²⁸Al in the d5/2–s1/2–d3/2 shell model with pairing and quadrupole forces, spin 2

²⁸Al is modelled as five protons and seven neutrons outside an inert ¹⁶O core, in the finite basis of the orbits 0d5/2, 1s1/2 and 0d3/2 at ε = 0, 0.9 and 5.1 MeV. They interact only through isovector pairing of time-reversed states, with G = 0.8 MeV (so that a J = 0 pair in one orbit gains (j + ½)G), and the force −0.2 MeV·(r₁r₂/b²)² P₂(cos θ₁₂) between distinct nucleons, for oscillator orbitals of length b. Bound E, the lowest of the 10,286 levels with spin I = 2.

Bounds are rounded outwards (lower ones down, upper ones up). Gaps come from the printed numbers, and each set of other percentages is rounded to sum to 100%, counting any unlisted rest.

Diagonal elements of the interaction V, in MeV:
d5/2–d5/2, J = 0…5: −2.96, −0.37, −0.06, 0.23, 0.28, −0.20
d5/2–s1/2, J = 2, 3: 0.08, −0.40 (T = 0) and −0.08, 0.40 (T = 1)
d5/2–d3/2, J = 1…4: −0.43, 0.15, 0.22, −0.20 (T = 0) and −0.35, −0.04, 0.40, −0.08 (T = 1)
s1/2–s1/2, J = 0, 1: −0.80, 0
s1/2–d3/2, J = 1, 2: −0.40, −0.08 (T = 0) and 0.40, 0.08 (T = 1)
d3/2–d3/2, J = 0…3: −2.09, −0.10, 0.29, −0.10
Between J = 0 pairs in d5/2, s1/2, d3/2, V ≈ [−2.96, −2.08, −2.13; −2.08, −0.80, −1.70; −2.13, −1.70, −2.09].

Average over all determinants of protons (d5/2)⁵, neutrons (d5/2)⁶ (s1/2)¹. Pair counts times means of the unrounded V, isospin 0 then 1, are 17.5·(−0.080) + 37.5·(−0.048) for d5/2–d5/2 and 2.5·(−0.200) + 8.5·0.200 for d5/2–s1/2. With Σε = 0.9, this centroid, taken without regard to spin, is −1.10.

H is the sum over 66 pairs of V + (ε₁ + ε₂)/11, whose lowest eigenvalues, with their (J, T), are at least −5.767 (0, 1), −1.056 (1, 0), −0.820 (3, 0) and −0.698 (2, 1). So E ≥ 66·(−5.767) ≥ −380.63. By Yang's bound one pair state holds at most 12·14/(2·24) = 7/2 pairs, so filling the multiplets gives E ≥ (21/2)·(−5.767) + (21/2)·(−1.056) + (49/2)·(−0.820) + (41/2)·(−0.698) ≥ −106.05.

Minimizing ⟨H⟩ over two-body density matrices that obey necessary conditions gives a lower bound. Coupled to good angular momentum, the matrix has 63 entries, with ⟨I²⟩ = 6 (which fixes the spin only on average) and ⟨T²⟩ ≥ 2. D, Q and G require ⟨O†O⟩ ≥ 0 for O = aa, a†a† and a†a, and T1 and T2 require ⟨O†O + OO†⟩ ≥ 0 for a†a†a† and a†a†a, in blocks labelled by the rank and isospin of O. Where a row's optimum clearly violates a block not yet imposed, one is named. The last row gives up isospin averaging, to fix exactly Z = 5 valence protons.
conditions | blocks, largest size | E ≥ | gap | violated eigenvalue | time
D | 10, 5 | −232.50 | 5031% | G(1, 0): −10 | 30 ms
DQ | 20, 5 | −219.63 | 4745% | G(1, 0): −5.0 | 50 ms
DG | 22, 8 | −18.66 | 289% | Q(3, 0): −0.14 | 70 ms
DQG | 32, 8 | −17.98 | 274% | T1(1/2, 1/2): −0.39 | 70 ms
+T1 | 45, 22 | −14.83 | 204% | T2(3/2, 1/2): −0.082 | 0.2 s
+T2 | 60, 66 | −11.85 | 138% | – | 0.8 s
+sharp Z | 64, 130 | −10.67 | 112% | – | 12 s
From above, diagonalization (60,170 states, 22 s) gives −5.61. So −10.67 ≤ E ≤ −5.61 MeV, with the lower bound from the +sharp Z row, whose own certificate isn't printed. Gaps to that upper bound are shares of 4.51 MeV, the trial state's gain below the centroid.

In the trial state, the DQG certificate's squares make up its gap of 12.37 MeV (G 79%, Q 11%, D 10%). Of its 12 G blocks, these matter most. Listed, from unrounded values, are the lowest eigenvalue at the DQ optimum, the MeV lost if the block is dropped, its squares' value in the trial state, and the main transitions in its leading square.
block | eigenvalue | loss | value | transitions
(1, 0) | −5.00 | 7.9 | 1.30 | 51% d3/2→d5/2, 27% d3/2→d3/2, 13% s1/2→s1/2
(3, 0) | −4.41 | 6.0 | 2.39 | 30% d5/2→s1/2, 29% s1/2→d5/2, 21% d5/2→d5/2
(2, 0) | −4.70 | 3.6 | 2.02 | 54% d3/2→d5/2, 12% d3/2→s1/2, 10% s1/2→d3/2
(1, 1) | −2.48 | 1.1 | 0.95 | 55% d3/2→d5/2, 17% s1/2→s1/2, 16% d5/2→d5/2
(4, 0) | −2.44 | 0.97 | 0.39 | 88% d3/2→d5/2, 8% d5/2→d3/2
(5, 0) | −1.25 | 0.85 | 0.97 | 100% d5/2→d5/2
(2, 1) | −1.23 | 0.47 | 0.81 | 41% d3/2→s1/2, 33% s1/2→d5/2, 14% d3/2→d5/2
(3, 1) | −1.14 | 0.13 | 0.88 | 39% d5/2→s1/2, 38% s1/2→d5/2, 13% d5/2→d5/2

The orbits' occupations (uncertified), and the number of pairs in the fullest J = 0 isotriplet:
optimum | d5/2 | s1/2 | d3/2 | pairs
DQ | 6.00 | 2.00 | 4.00 | 41.20
DQG | 6.63 | 2.22 | 3.14 | 4.22
+T1 | 8.20 | 2.28 | 1.52 | 3.89
+T2 | 8.70 | 2.20 | 1.10 | 3.48
diagonalization | 9.40 | 1.99 | 0.61 | 2.66

With ⟨H⟩ ≤ −5.61 added, the last rung proves that the lowest state has, on average, 6.15 to 10.69 nucleons in d5/2, 0.21 to 3.95 in s1/2 and 0.00 to 3.34 in d3/2. So d5/2 holds at least 0.31 fewer than the 11 of simple filling.